Density-matrix conditions for a truncated tetrahedron in the Hubbard model

The 12 sites have one orbital each, and the 18 bonds are 1–2–…–12, 1–3, 1–10, 2–7, 4–12, 5–12, 6–8 and 9–11. The Hamiltonian is H = −t Σ hᵢⱼ + U Σ nᵢ↑nᵢ↓, where hᵢⱼ = Σσ (c†ᵢσ cⱼσ + h.c.) hops along a bond. Here t = 1 and U = 6, so energies are in units of t.

We bound E₀, the lowest energy of this finite lattice model with 13 electrons and any spin, by minimizing ⟨H⟩ under conditions that every two-electron density matrix obeys. The dual solutions are verified in interval arithmetic.

Bounds are rounded outwards (lower ones down, upper ones up). Gaps, gains and their percentages come from the printed numbers.

The one-electron levels are −3, −2 (three times), 0 (twice), 1 (three times) and 2 (three times), so 13 free electrons leave an open shell, with one in the three orbitals at 1. The best determinant found gives E₀ ≤ −0.060 and a Lanczos vector of spin 1/2 over 731,808 determinants gives E₀ ≤ −1.882, a correlation energy of 1.822.

Averaged over spin rotations and the 24 permutations of the sites that preserve H, the one- and two-electron density matrices have 268 distinct entries, which fix ⟨H⟩ and are tied by ⟨Σnᵢ⟩ = 13 and ⟨c†c(Σnᵢ − 13)⟩ = 0. Condition D asks for ⟨A†A⟩ ≥ 0 for every combination A of products cc, which gives blocks of 78 singlet and 66 triplet pairs. Alone, it lets all 78 electron pairs take the ground state of two electrons with the one-body terms divided by 12. That energy is at least −0.4724 for a singlet and −0.4167 for a triplet, so E₀ ≥ 78×(−0.4724) = −36.8472. This puts 11.46 electrons in one orbital.

Q does the same for c†c†, and G for c†c less a constant, with 144 charge and 144 spin operators. T1 and T2 ask for ⟨A†A + AA†⟩ ≥ 0 with A made of ccc or of c†cc, in which three-electron terms cancel. Here their terms lie on at most two sites or on one of the 28 connected triples. Symmetry splits the blocks further.

conditions | largest block | seconds | E₀ ≥ | gap/correlation energy
DQ | 24 | 0.3 | −7.080 | 285%
DG | 36 | 0.9 | −4.454 | 141%
DQG | 36 | 1.1 | −3.703 | 100%
DQG + T1 | 47 | 1.5 | −3.417 | 84%
DQG + T2 terms within a bond | 36 | 1.0 | −3.654 | 97%
DQG + T2 terms on any two sites | 102 | 1.8 | −3.393 | 83%
DQG + T1 + T2 | 144 | 5.2 | −3.024 | 63%
DQG at Sᶻ = ½, without the spin average | 72 | 11 | −3.620 | 95%

The optima found violate the missing conditions by these lowest eigenvalues, for A with a unit vector of coefficients over distinct products of spin orbitals.

optimum | Q (singlet, triplet) | G (charge, spin) | T1 (spin ½, 3/2) | T2 (spin ½, 3/2)
D | −5.0, −5.0 | −11, −63 | −3.8, −2.3 | −19, −18
DQ | imposed | −0.57, −0.71 | −0.10, −0.042 | −0.69, −0.70
DG | −0.12, −0.056 | imposed | −0.073, −0.0015 | −0.10, −0.049
DQG | imposed | imposed | −0.061, ≥ 0 | −0.073, −0.040
DQG + T1 | imposed | imposed | imposed | −0.034, −0.036

A most violated T2 operator at the DQG optimum has 2%, 77% and 21% of its weight on one, two and three sites. Of the 0.679 that T1 and T2 gain together, T1 alone brings 42% and T2 within bonds 7%. Taking one block out of DQG lowers its unrounded bound by 0.604 for Q's singlets, 0.499 for G's spin block, 0.215 for D's singlets, 0.159 for G's charge block and 0.046 for Q's triplets, and by under 0.001 for D's triplets. Some of the uncertified optimal moments compare with the symmetry-averaged trial state's as follows.

moment | DQ | DQG | all five | trial state
⟨n₁↑n₁↓⟩ | 0.102 | 0.122 | 0.137 | 0.143
⟨h₁₂⟩ | 0.651 | 0.614 | 0.616 | 0.548
⟨h₁,₁₀⟩ | 1.097 | 0.856 | 0.913 | 0.932
⟨S₁·S₂⟩ | −0.298 | −0.141 | −0.135 | −0.091
⟨S₁·S₁₀⟩ | −0.829 | −0.299 | −0.330 | −0.353
natural occupation 6 | 1.835 | 1.507 | 1.569 | 1.555
natural occupation 7 | 0.461 | 0.685 | 0.645 | 0.618
natural occupation 8 | 0.461 | 0.685 | 0.645 | 0.618

As the electron number N varies, the first three rungs give these lower bounds.

N | best determinant | trial spin | E₀ ≤ | DQ | DG | DQG | last gap/correlation energy
9 | −9.118 | 1/2 | −11.941 | −16.088 | −13.396 | −13.190 | 44%
10 | −7.823 | 1 | −10.360 | −15.320 | −12.212 | −12.023 | 66%
11 | −6.242 | 1/2 | −8.449 | −13.962 | −10.435 | −10.282 | 83%
12 | −4.623 | 0 | −6.368 | −11.527 | −7.888 | −7.638 | 73%
13 | −0.060 | 1/2 | −1.882 | −7.080 | −4.454 | −3.703 | 100%
14 | 4.588 | 0 | 2.680 | −1.469 | −0.385 | 1.162 | 80%
15 | 9.536 | 3/2 | 7.935 | 4.689 | 4.276 | 6.660 | 80%